Density-matrix bounds for HPN⁺ as N–P–H bends, (8e, 8o)

The model geometry is linear, with these bond lengths in Å: P–N 1.49; P–H 1.44. From there the angle N–P–H is set to θ = 90°, 105°, 120°, 135°, 150°, 165° and 180°. At each point H is the Coulomb Hamiltonian of 8 electrons in the 8 natural orbitals of a ¹A′ CASSCF/def2-SVP solution, with 7 inner orbitals (6 a′, 1 a″) kept full. This finite model is defined by its integrals in double precision, and its lower bounds say nothing about the continuum.

Orbitals at 165° (Cs labels; main atomic weights):
1 (a′): σ(P–H); P 3s 45%, H 1s 27%
2 (a′): σ(P–N); N 2p 59%, P 3p 22%
3 (a″): π(P–N); N 2p 53%, P 3p 46%
4 (a′): in-plane π(P–N); N 2p 50%, P 3p 44%
5 (a′): in-plane π*(P–N); N 2p 47%, P 3p 40%
6 (a″): π*(P–N); P 3p 53%, N 2p 46%
7 (a′): σ*(P–N, P–H); P 3s 28%, N 2p 27%, H 1s 22%
8 (a′): σ*(P–N, P–H); P 3p 41%, H 1s 30%, non-valence 15%

E(θ) is H's lowest singlet eigenvalue, in millihartree (mEh) from −395.127 hartree. The correlation energy will mean its depth below the restricted Hartree–Fock solution of H that is reached from Φ, the closed-shell determinant of these orbitals with most weight in that state. How do the lower bounds hold up along this path, and do MP2 or coupled cluster fall below them?

Energy bounds are rounded outwards (lower ones down, upper ones up), and MP2, CCSD and CCSD(T) energies towards E. The bounds' gaps, and the percentages that follow, come from the printed numbers.

⟨H⟩ is linear in the one- and two-electron density matrices (the moments), so its minimum under conditions that every state obeys is a lower bound, here certified in interval arithmetic. The minimizing moments are called the optimum. With annihilators a, occupations n = a†a and their total N, ⟨B†B⟩ ≥ 0 for any linear combination B of monomials aa (D), a†a† (Q) or a†a (G). For aaa (T1) or a†aa (T2), the three-electron terms cancel in ⟨B†B + BB†⟩ ≥ 0. The moments are spin-invariant, and obey the sum rules ⟨X(N − 8)⟩ = ⟨XS_z⟩ = 0 for X = 1 or a†a.

Full CI gives the trial state Ψ (¹A′), which is numerically exact, so the gaps below are the lower bounds' own slack.
θ | natural occupations | weight of Φ | correlation energy | E ≤
90° | 1.98 1.96 1.91 1.89 0.12 0.10 0.03 0.02 | 0.87 | 143 | −167.230
105° | 1.98 1.96 1.90 1.87 0.14 0.10 0.03 0.02 | 0.86 | 154 | −170.702
120° | 1.98 1.96 1.89 1.86 0.15 0.11 0.03 0.02 | 0.85 | 164 | −175.296
135° | 1.98 1.96 1.89 1.86 0.15 0.11 0.04 0.02 | 0.85 | 172 | −178.382
150° | 1.97 1.95 1.89 1.87 0.13 0.11 0.05 0.01 | 0.86 | 176 | −179.68
165° | 1.97 1.94 1.89 1.89 0.12 0.11 0.07 0.01 | 0.86 | 178 | −179.90
180° | 1.97 1.94 1.89 1.89 0.11 0.11 0.08 0.01 | 0.86 | 178 | −179.87

Lower bounds, with each gap as a share of the correlation energy:
θ | DQ | DQG | DQG+T1 | DQG+T1+T2
90° | −1003 (584%) | −195.5 (20%) | −178.25 (7.7%) | −168.986 (1.2%)
105° | −1027 (556%) | −197.6 (17%) | −181.72 (7.2%) | −172.569 (1.2%)
120° | −1068 (544%) | −200.7 (15%) | −186.07 (6.6%) | −177.213 (1.2%)
135° | −1120 (547%) | −201.8 (14%) | −188.87 (6.1%) | −180.342 (1.1%)
150° | −1173 (564%) | −201.2 (12%) | −189.90 (5.8%) | −181.70 (1.1%)
165° | −1213 (580%) | −200.1 (11%) | −189.96 (5.7%) | −181.98 (1.2%)
180° | −1228 (589%) | −199.52 (11%) | −189.87 (5.6%) | −181.99 (1.2%)
mean seconds | 0.2 | 0.3 | 0.7 | 5.7

Next is the DQG optimum, uncertified. An eigenvalue is the least value of a condition's mean square over B with coefficients of norm 1 (– if above −10⁻⁵).
θ | DQG gap | largest difference from Ψ's occupations | T1 eigenvalue | T2 eigenvalue | gap closed by T1
90° | 28.27 | 0.030 | −0.020 | −0.028 | 61%
105° | 26.898 | 0.035 | −0.019 | −0.025 | 59%
120° | 25.404 | 0.037 | −0.018 | −0.023 | 58%
135° | 23.418 | 0.036 | −0.017 | −0.022 | 55%
150° | 21.52 | 0.032 | −0.016 | −0.020 | 53%
165° | 20.2 | 0.024 | −0.014 | −0.018 | 50%
180° | 19.65 | 0.017 | −0.013 | −0.019 | 49%

At 90°, where the DQG gap is largest in mEh, Ψ has the leading weights |22220000⟩ 0.875, |22202000⟩ 0.026, |22111100⟩ 0.024 (digits are occupations of that point's natural orbitals, in order). The DQG optimum violates T1, for example on orbitals 3 [π(P–N)], 4 [in-plane π(P–N)] and 6 [π*(P–N)]. Take B₁ = a₆↑a₄↓a₃↑ and B₂ = a₆↓a₄↑a₃↑ (braces are anticommutators).
rounded mean of | Ψ | DQG
{B₁†, B₁} = n₃↑n₄↓n₆↑ + (1−n₃↑)(1−n₄↓)(1−n₆↑) = 1 − n₃↑ − n₄↓ − n₆↑ + n₃↑n₄↓ + n₃↑n₆↑ + n₄↓n₆↑ | 0.0064 | 0.0079
{B₂†, B₂} = n₃↑n₄↑n₆↓ + (1−n₃↑)(1−n₄↑)(1−n₆↓) | 0.0111 | 0.0045
{B₁†, B₂} = [n₃↑ + (1−n₃↑)]a†₄↓a†₆↑a₆↓a₄↑ = a†₄↓a†₆↑a₆↓a₄↑ | 0.0040 | 0.0095
In the last column the cross term's size exceeds the Cauchy–Schwarz limit √(0.0079×0.0045) = 0.0060. For B = B₁ − B₂, ⟨B†B + BB†⟩ = 0.0079 + 0.0045 − 2×0.0095 = −0.0066, against 0.0095 in Ψ. Alone, this 2×2 block gains next to nothing.

That optimum also violates T2, for example on orbitals 3 [π(P–N)], 4 [in-plane π(P–N)], 5 [in-plane π*(P–N)] and 6 [π*(P–N)]. Take B₁ = a†₃↓a₆↑a₄↑ and B₂ = a†₆↓a₆↑a₅↑.
rounded mean of | Ψ | DQG
{B₁†, B₁} = (1−n₃↓)n₄↑n₆↑ + n₃↓(1−n₄↑)(1−n₆↑) = n₃↓ − n₃↓n₄↑ − n₃↓n₆↑ + n₄↑n₆↑ | 0.0616 | 0.0645
{B₂†, B₂} = n₅↑n₆↑(1−n₆↓) + (1−n₅↑)(1−n₆↑)n₆↓ | 0.0106 | 0.0037
{B₁†, B₂} = [n₆↑ + (1−n₆↑)]a†₄↑a†₆↓a₅↑a₃↓ = a†₄↑a†₆↓a₅↑a₃↓ | −0.0184 | −0.0202
In the last column the cross term's size exceeds the Cauchy–Schwarz limit √(0.0645×0.0037) = 0.0154. For B = B₁ + 3B₂, ⟨B†B + BB†⟩ = 0.0645 + 9×0.0037 − 6×0.0202 = −0.0234, against 0.0466 in Ψ. Alone, this 2×2 block gains next to nothing.

At 165°, Ψ has the leading weights |22220000⟩ 0.859, |22202000⟩ 0.028, |22111100⟩ 0.024. The DQG optimum violates T1, for example on orbitals 1 [σ(P–H)], 4 [in-plane π(P–N)], 5 [in-plane π*(P–N)] and 6 [π*(P–N)]. Take B₁ = a₆↑a₅↑a₄↓ and B₂ = a₆↑a₅↑a₁↓.
rounded mean of | Ψ | DQG
{B₁†, B₁} = n₄↓n₅↑n₆↑ + (1−n₄↓)(1−n₅↑)(1−n₆↑) = 1 − n₄↓ − n₅↑ − n₆↑ + n₄↓n₅↑ + n₄↓n₆↑ + n₅↑n₆↑ | 0.0115 | 0.0074
{B₂†, B₂} = n₁↓n₅↑n₆↑ + (1−n₁↓)(1−n₅↑)(1−n₆↑) | 0.0155 | 0.0012
{B₁†, B₂} = [n₅↑n₆↑ − (1−n₅↑)(1−n₆↑)]a†₄↓a₁↓ = −(1 − n₅↑ − n₆↑)a†₄↓a₁↓ | 0.0041 | 0.0076
In the last column the cross term's size exceeds the Cauchy–Schwarz limit √(0.0074×0.0012) = 0.0030. For B = B₁ − B₂, ⟨B†B + BB†⟩ = 0.0074 + 0.0012 − 2×0.0076 = −0.0066, against 0.0188 in Ψ. Alone, this 2×2 block gains next to nothing.

That optimum also violates T2, for example on orbitals 1 [σ(P–H)], 3 [π(P–N)], 4 [in-plane π(P–N)], 5 [in-plane π*(P–N)] and 6 [π*(P–N)]. Take B₁ = a†₆↓a₄↑a₁↑, B₂ = a†₃↓a₅↑a₁↑ and B₃ = a†₃↓a₅↑a₄↑.
rounded mean of | Ψ | DQG
{B₁†, B₁} = n₁↑n₄↑(1−n₆↓) + (1−n₁↑)(1−n₄↑)n₆↓ = n₆↓ + n₁↑n₄↑ − n₁↑n₆↓ − n₄↑n₆↓ | 0.8930 | 0.8915
{B₂†, B₂} = n₁↑(1−n₃↓)n₅↑ + (1−n₁↑)n₃↓(1−n₅↑) | 0.0219 | 0.0139
{B₃†, B₃} = (1−n₃↓)n₄↑n₅↑ + n₃↓(1−n₄↑)(1−n₅↑) | 0.0041 | 0.0011
{B₁†, B₂} = [n₁↑ + (1−n₁↑)]a†₃↓a†₄↑a₆↓a₅↑ = a†₃↓a†₄↑a₆↓a₅↑ | −0.0945 | −0.1092
{B₁†, B₃} = [n₄↑ + (1−n₄↑)]a†₁↑a†₃↓a₆↓a₅↑ = a†₁↑a†₃↓a₆↓a₅↑ | −0.0057 | −0.0057
{B₂†, B₃} = [(1−n₃↓)n₅↑ − n₃↓(1−n₅↑)]a†₁↑a₄↑ = −(n₃↓ − n₅↑)a†₁↑a₄↑ | 0.0030 | 0.0051
For B = B₁ + 6B₂ − 6B₃, the last column gives ⟨B†B + BB†⟩ = 0.8915 + 36×0.0139 + 36×0.0011 − 12×0.1092 + 12×0.0057 − 72×0.0051 = −0.1777, against 0.5474 in Ψ. Alone, this 3×3 block gains next to nothing.

At 180°, Ψ has the leading weights |22220000⟩ 0.860, |22022000⟩ 0.024, |22200200⟩ 0.024. The DQG optimum violates T1, for example on orbitals 1 [σ(P–H)], 2 [σ(P–N)] and 7, 8 [σ*(P–N, P–H)]. Take B₁ = a₈↑a₇↑a₁↑ and B₂ = a₈↑a₇↑a₂↑.
rounded mean of | Ψ | DQG
{B₁†, B₁} = n₁↑n₇↑n₈↑ + (1−n₁↑)(1−n₇↑)(1−n₈↑) = 1 − n₁↑ − n₇↑ − n₈↑ + n₁↑n₇↑ + n₁↑n₈↑ + n₇↑n₈↑ | 0.0032 | 0.0021
{B₂†, B₂} = n₂↑n₇↑n₈↑ + (1−n₂↑)(1−n₇↑)(1−n₈↑) | 0.0033 | −0.0004
{B₁†, B₂} = [n₇↑n₈↑ − (1−n₇↑)(1−n₈↑)]a†₁↑a₂↑ = −(1 − n₇↑ − n₈↑)a†₁↑a₂↑ | −0.0029 | −0.0044
The last column's −0.0004 for B₂ is already impossible, and the cross term makes it worse. For B = B₁ + B₂, ⟨B†B + BB†⟩ = 0.0021 − 0.0004 − 2×0.0044 = −0.0071, against 0.0007 in Ψ. Alone, this 2×2 block, the better of two tried, gives E ≥ −198.55, closing 4.9% of the gap.

MP2, CCSD (iterated from the CISD amplitudes) and CCSD(T) are floating-point values for the same H, on the restricted Hartree–Fock solution that Φ relaxes to.
θ | HOMO–LUMO gap (hartree) | MP2 | CCSD | CCSD(T)
90° | 0.54 | −137.0 | −161.2 | −166.02
105° | 0.51 | −139.7 | −164.3 | −169.56
120° | 0.49 | −151.1 | −169.1 | −173.74
135° | 0.50 | −165.0 | −172.8 | −175.9
150° | 0.51 | −174.6 | −174.5 | −176.4
165° | 0.54 | −178.19 | −174.8 | −176.3
180° | 0.59 | −178.78 | −174.7 | −176.2
All the values shown lie above the upper bounds, and so above E.

One point's lower bound and another's upper bound enclose E(180°) − E(165°), which the trial energies put at 0.03.
conditions | at least | at most | width over that
DQG | −199.52 − (−179.90) = −19.62 | −179.87 − (−200.1) = 20.23 | 132833%
DQG+T1 | −189.87 − (−179.90) = −9.97 | −179.87 − (−189.96) = 10.09 | 66867%
DQG+T1+T2 | −181.99 − (−179.90) = −2.09 | −179.87 − (−181.98) = 2.11 | 14000%
Even the last rung cannot show that 165° is lower than 135°, 150° or 180°.